An infinite chain with unequal bonds of SnS, with a cell of 10.1 bohr and model ions

The chain runs along x with period a = 10.1 bohr, and each cell holds Sn at (0, 0, 0) and S at (0.4, 0, 0), given as (x/a, y, z) with y and z in bohr. The atoms are clamped model ions, with Z = 4, r_c = 1.1 for Sn, and Z = 6, r_c = 0.8 for S. They repel as point charges, and attract an electron by −Z[erf(2r/r_c + 2) + erf(2r/r_c − 2)]/2r. Electrons, N = 10 per cell, move in all of three-dimensional space with kinetic energy p²/2 and repulsion 1/r (atomic units). Bound the ground-state energy per cell, e, in the limit of long periodic supercells. Then do the same for a second geometry (zigzag chain), with N = 10. That chain runs along x with period a = 7.7 bohr, and each cell holds Sn at (0, 1.15, 0) and S at (1/2, −1.15, 0), given as (x/a, y, z) with y and z in bohr.

Bounds are rounded outwards (lower ones down, upper ones up). Gaps, percentages and bounds on energy differences come from the printed numbers.

From below. Replace the repulsion by erf(r/s)/r with s = 1.6, which is smaller and has a positive Fourier transform. Its energy then lies above its tangent at any reference charge (Onsager). Neutralize each ion by Gaussian clouds ∝ exp(−r²/w²), with the charges Sn 2.2 (w = 2.2) + 1.8 (w = 2.7); S 6 (w = 1.6). The electrons become independent, and a cloud of charge q adds q erf(r/√(w² + s²))/r to its ion's potential, which makes it short-ranged:

r | 0.5 | 1 | 2 | 3 | 4
Sn | 1.1 | −0.095 | −0.64 | −0.19 | −0.053
S | 1.2 | −1.8 | −0.63 | −0.12 | −0.019

The constants per cell are −N/(s√π) = −3.526 for the electrons' self-energy, −9.717 for the clouds', and 0.551 from the leftover repulsions Σqq′ erfc(d/√(w² + w′² + s²))/d between sites at distance d. They come from these pairs, at unrounded d:

pair | d | number per cell | energy
Sn–S | 4.040 | 1 | 0.510
Sn–S | 6.060 | 1 | 0.041
others | – | – | 0.0004

Neumann walls can only lower the levels, so cut space at a centred tube of cross-section 12 × 12. Outside it the potential exceeds −0.0029, so nothing there lies below the Fermi level, −0.0955. Each screened ion's potential is negative from the walls on, so adding its mirror images lowers the potential inside and makes it periodic. Those bands are certified with 4596 cosine and plane waves, where a Schur complement for the others costs 0.0059, and on 13 k-points, where concavity in k costs 0.0029. With both allowances they sum to at least −3.081, and the occupied ones, with all but the farthest waves' part of that complement, are:

band | parity | near k = 0 | sampled range | electrons | energy
1 | even in y, even in z | −0.704 | −0.704 to −0.703 | 2 | −1.407
2 | even in y, even in z | −0.307 | −0.332 to −0.307 | 2 | −0.641
3 | odd in y, even in z | −0.190 | −0.190 to −0.186 | 2 | −0.376
4 | even in y, odd in z | −0.190 | −0.190 to −0.186 | 2 | −0.376
5 | even in y, even in z | −0.177 | −0.177 to −0.095 | 2 | −0.278
The energies total −3.078. Concavity, the farthest waves and rounding take off another 0.003.

From above. Take Bloch orbitals that vanish on the walls (3999 waves, periodic parts frozen around each of 5 k-points). Confining the electric field to the tube can only raise its energy (Thomson), which bounds the electrostatics by an Ewald sum over mirror images, whose cores only repel. The freezing damps exchange at separation r by no more than a factor 1 − (r/27)², and what lies beyond is negative and dropped.

trial state | kinetic | ions and Hartree ≤ | exchange ≤ | e ≤ | time
unpolarized | 4.427 | −14.643 | −2.776 | −12.99 | 3 s

The lower bound depends on the clouds as follows, each with its own s. The sums list the three constants in the order above, and gaps are relative to the trial state's exchange energy.

clouds | s | constants + bands | e ≥ | gap to −12.99, over 2.776 | time
points (w = 0) | 2.4 | −2.351 − 12.224 + 0.104 − 3.106 | −17.58 | 165% | 9 s
Sn 4 (w = 2.4); S 6 (w = 1.6) | 1.6 | −3.526 − 9.735 + 0.532 − 3.045 | −15.78 | 101% | 9 s
Sn 2.2 (w = 2.2) + 1.8 (w = 2.7); S 6 (w = 1.6) | 1.6 | −3.526 − 9.717 + 0.551 − 3.081 | −15.78 | 101% | 9 s

At fixed clouds, s trades two losses, measured here in the best trial state: the dropped repulsion erfc(r/s)/r, mirror images included, and the energy of the density's fluctuations about its mean.

s | dropped repulsion | fluctuations | constants + bands | e ≥
0.72 | 0.245 | 5.27 | −7.836 − 11.136 + 0.360 − 0.693 | −19.31
1.1 | 0.572 | 2.77 | −5.129 − 10.584 + 0.423 − 1.291 | −16.59
1.6 | 1.18 | 1.46 | −3.526 − 9.717 + 0.551 − 3.081 | −15.78
2 | 1.78 | 0.957 | −2.821 − 9.001 + 0.692 − 4.966 | −16.10
2.4 | 2.42 | 0.666 | −2.351 − 8.314 + 0.867 − 6.951 | −16.75

The walls can also be moved in. The spreads are the electrons' uncertified rms y and z.

tube | potential outside ≥ | e ≥ (Neumann) | spread | e ≤ (Dirichlet) | spread
7 × 7 | −0.16 | −16.10 | some at the floor | −12.53 | 1.20, 1.20
10 × 10 | −0.015 | −15.80 | 1.37, 1.37 | −12.95 | 1.35, 1.35
12 × 12 | −0.0029 | −15.78 | 1.34, 1.34 | −12.99 | 1.38, 1.38

So −15.78 ≤ e ≤ −12.99, a gap of 0.279 per electron. Per cell it is 101% of the trial exchange energy and 21% of the upper bound's size. Narrowing the tube to 7 × 7 costs 0.32 below and 0.46 above, and there the proved floor outside, which is not sharp, limits the Fermi level. At s = 1.6 the two losses make up 42.3% and 52.3% of the gap, and the band sum's allowances 0.3%, which leaves 5.1% for the rest.

The second chain. With s = 1.6 and the clouds Sn 4 (w = 2.5); S 6 (w = 1.6), the pair terms include 0.642 from 2 Sn–S at 4.485 and 0.010 from 1 Sn–Sn at 7.700. In a tube of 14 × 12, the floor outside is −0.0037 and the bands fill to −0.116:

band | parity | near k = 0 | sampled range | electrons | energy
1 | even in z | −0.714 | −0.714 to −0.705 | 2 | −1.419
2 | even in z | −0.293 | −0.386 to −0.293 | 2 | −0.695
3 | even in z | −0.279 | −0.279 to −0.230 | 2 | −0.501
4 | odd in z | −0.206 | −0.206 to −0.185 | 2 | −0.392
5 | even in z | −0.141 | −0.141 to −0.116 | 2 | −0.250
The energies total −3.257. Concavity, the farthest waves and rounding take off another 0.004.

trial state | kinetic | ions and Hartree ≤ | exchange ≤ | e ≤ | time
unpolarized | 4.447 | −14.662 | −2.779 | −12.99 | 6 s

clouds | s | constants + bands | e ≥ | gap to −12.99, over 2.779 | time
points (w = 0) | 2.4 | −2.351 − 12.224 + 0.088 − 3.124 | −17.62 | 167% | 23 s
Sn 4 (w = 2.5); S 6 (w = 1.6) | 1.6 | −3.526 − 9.655 + 0.652 − 3.261 | −15.79 | 101% | 21 s
Sn 2.1 (w = 2.4) + 1.9 (w = 2.5); S 6 (w = 1.6) | 1.6 | −3.526 − 9.696 + 0.621 − 3.187 | −15.79 | 101% | 21 s

s | dropped repulsion | fluctuations | constants + bands | e ≥
0.72 | 0.247 | 5.27 | −7.836 − 11.055 + 0.410 − 0.777 | −19.26
1.1 | 0.580 | 2.77 | −5.129 − 10.511 + 0.490 − 1.421 | −16.58
1.6 | 1.21 | 1.46 | −3.526 − 9.655 + 0.652 − 3.261 | −15.79
2 | 1.83 | 0.962 | −2.821 − 8.948 + 0.834 − 5.202 | −16.14
2.4 | 2.51 | 0.672 | −2.351 − 8.270 + 1.061 − 7.279 | −16.84

tube | potential outside ≥ | e ≥ (Neumann) | spread | e ≤ (Dirichlet) | spread
9 × 7 | −0.16 | −16.07 | 1.86, 1.37 | −12.60 | 1.67, 1.20
12 × 10 | −0.018 | −15.81 | 1.80, 1.34 | −12.96 | 1.80, 1.34
14 × 12 | −0.0037 | −15.79 | 1.77, 1.32 | −12.99 | 1.83, 1.38

So −15.79 ≤ e ≤ −12.99, a gap of 0.280 per electron. Per formula unit, the second energy minus the first lies between −2.80 and 2.79, and the upper bounds agree to these digits.